Three lower bounds compared for a linear-plus-quadratic potential in four dimensions

(a) A particle in four dimensions has H = −∇² + V with V = 4r² − 9r (ħ²/2m = 1). E₀ is its lowest energy. Bound E₀ by a solvable potential, by a factorization and by Temple's inequality.
(b) As in (a), with V = 9r² − 9r.

Bounds are rounded outwards (lower ones down, upper ones up), and energy variances are rounded up. Gaps, percentages and ratios of misses come from the rounded numbers as printed.

(a) The ground state has no node, so work among radial states. Here ∇²ψ = ψ″ + 3ψ′/r, with weight r³.

The harmonic potential V₀ = r² has levels eₙ = 4n + 4. Since
  V − V₀ + 27/4 = 3r² − 9r + 27/4 = 3(r − 3/2)² ≥ 0
min–max gives E₀ ≥ 4 − 27/4 = −11/4.

For real W(r), integrating ‖ψ′ + Wψ‖² by parts gives H = A†A + U, with A = d/dr + W and U = V + div W − W², where div W = W′ + 3W/r (it is enough to treat ψ that vanish near r = 0). As A†A ≥ 0, E₀ ≥ inf U, and a number lies under U if the difference can be written with no negative term. With W = kr + b + a/r, U = (4 − k²)r² − (2bk + 9)r − 2ak − b² + 4k + (3b − 2ab)/r + (2a − a²)/r², and inf U is largest near a = 0.537, b = −1.67 and k = 1.84. For W = 11r/6 − 49/30 + 1/(2r),
  div W = 22/3 − 49/(10r) + 1/r² and W² = 121r²/36 − 539r/90 + 4051/900 − 49/(30r) + 1/(4r²)
  U = 23r²/36 − 271r/90 + 2549/900 − 49/(15r) + 3/(4r²)
  r²(U + 1687/800) = 23r⁴/36 − 271r³/90 + 1423r²/288 − 49r/15 + 3/4 = (r − 5/8)²[(23/36)(r − 1593/920)² + 569/220800] + (37/4800)(r − 5/16)² ≥ 0
so E₀ ≥ −1687/800 > −2.109.

Let E₁ be the next level in this sector. The harmonic potential V₀ = 16r²/9 has levels eₙ = (4/3)(4n + 4). Since
  V − V₀ + 73/8 = 20r²/9 − 9r + 73/8 = (20/9)(r − 81/40)² + 1/80 ≥ 0
min–max gives E₁ ≥ 32/3 − 73/8 = 37/24 > 3/2. If E₁ ≥ ρ, then (H − E₀)(H − ρ) ≥ 0, so a state of mean energy η < ρ and variance σ² gives Temple's bounds η − σ²/(ρ − η) ≤ E₀ ≤ η.

For ψ = φ = r² e^(−3r), (H + 9)ψ = (4r² − 9r + 21/r − 8/r²)φ. Averaging over the normalized φ², ⟨rⁿ⁺¹⟩/⟨rⁿ⟩ = (n + 8)/6, so ⟨1/r⁴⟩ = 54/35, ⟨1/r³⟩ = 36/35, ⟨1/r²⟩ = 6/7, ⟨1/r⟩ = 6/7, ⟨r⟩ = 4/3, ⟨r²⟩ = 2, ⟨r³⟩ = 10/3 and ⟨r⁴⟩ = 55/9. Then
  (ψ, (H + 9)ψ) = ⟨4r² − 9r + 21/r − 8/r²⟩ = 8 − 12 + 18 − 48/7 = 50/7
  ‖(H + 9)ψ‖² = ⟨16r⁴ − 72r³ + 81r² + 168r − 442 + 144/r + 441/r² − 336/r³ + 64/r⁴⟩ = 880/9 − 240 + 162 + 224 − 442 + 864/7 + 378 − 1728/5 + 3456/35 = 3550/63
so η = −9 + 50/7 = −13/7 and σ² = 3550/63 − (50/7)² = 2350/441. Thus E₀ ≥ −13/7 − (2350/441)/(3/2 + 13/7) = −31/9 > −3.445.

So −2.109 ≤ E₀ ≤ −1.857, a gap of 8.4% of the zero-point energy (3.01). Numerically (uncertified) E₀ ≈ −2.0514. On the same scale the lower bounds −2.750, −2.109 and −3.445 miss it by 23%, 1.9% and 46%, and the upper by 6.5%. Here the factorization comes 0.6986/0.0576 ≈ 12 times closer than the solvable potential.

(b) The harmonic potential V₀ = 4r² has levels eₙ = 2(4n + 4). Since
  V − V₀ + 81/20 = 5r² − 9r + 81/20 = 5(r − 9/10)² ≥ 0
min–max gives E₀ ≥ 8 − 81/20 = 79/20.

With W = kr + b + a/r, U = (9 − k²)r² − (2bk + 9)r − 2ak − b² + 4k + (3b − 2ab)/r + (2a − a²)/r², and inf U is largest near a = 0.187, b = −0.824 and k = 2.75. For W = 27r/10 − 23/30 + 1/(6r),
  div W = 54/5 − 23/(10r) + 1/(3r²) and W² = 729r²/100 − 207r/50 + 1339/900 − 23/(90r) + 1/(36r²)
  U = 171r²/100 − 243r/50 + 8381/900 − 92/(45r) + 11/(36r²)
  r²(U − 53/12) = 171r⁴/100 − 243r³/50 + 2203r²/450 − 92r/45 + 11/36 = (r − 1)²[(171/100)(r − 8/19)² + 41/17100] + r/150 ≥ 0
so E₀ ≥ 53/12 > 4.41.

The harmonic potential V₀ = 25r²/4 has levels eₙ = (5/2)(4n + 4). Since
  V − V₀ + 59/8 = 11r²/4 − 9r + 59/8 = (11/4)(r − 18/11)² + 1/88 ≥ 0
min–max gives E₁ ≥ 20 − 59/8 = 101/8.

For ψ = (1 + 6r)φ with φ = e^(−3r), (H − 5)ψ = (54r³ − 45r² − 93r + 76 − 9/r)φ. Averaging over the normalized φ², ⟨rⁿ⁺¹⟩/⟨rⁿ⟩ = (n + 4)/6, so ⟨1/r²⟩ = 6, ⟨1/r⟩ = 2, ⟨r⟩ = 2/3, ⟨r²⟩ = 5/9, ⟨r³⟩ = 5/9, ⟨r⁴⟩ = 35/54, ⟨r⁵⟩ = 70/81 and ⟨r⁶⟩ = 35/27. Then
  ‖ψ‖² = ⟨36r² + 12r + 1⟩ = 20 + 8 + 1 = 29
  (ψ, (H − 5)ψ) = ⟨324r⁴ − 216r³ − 603r² + 363r + 22 − 9/r⟩ = 210 − 120 − 335 + 242 + 22 − 18 = 1
  ‖(H − 5)ψ‖² = ⟨2916r⁶ − 4860r⁵ − 8019r⁴ + 16578r³ + 837r² − 13326r + 7450 − 1368/r + 81/r²⟩ = 3780 − 4200 − 10395/2 + 9210 + 465 − 8884 + 7450 − 2736 + 486 = 747/2
so η = 5 + 1/29 = 146/29 and σ² = (747/2)/29 − (1/29)² < 12.9. Thus E₀ ≥ 146/29 − 12.9/(101/8 − 146/29) > 3.33.

So 4.41 ≤ E₀ ≤ 5.04, a gap of 9.3% of the zero-point energy (6.74). Numerically (uncertified) E₀ ≈ 4.491. On the same scale the lower bounds 3.95, 4.41 and 3.33 miss it by 8.0%, 1.2% and 17%, and the upper by 8.1%. Here the factorization comes 0.541/0.081 ≈ 6.7 times closer than the solvable potential.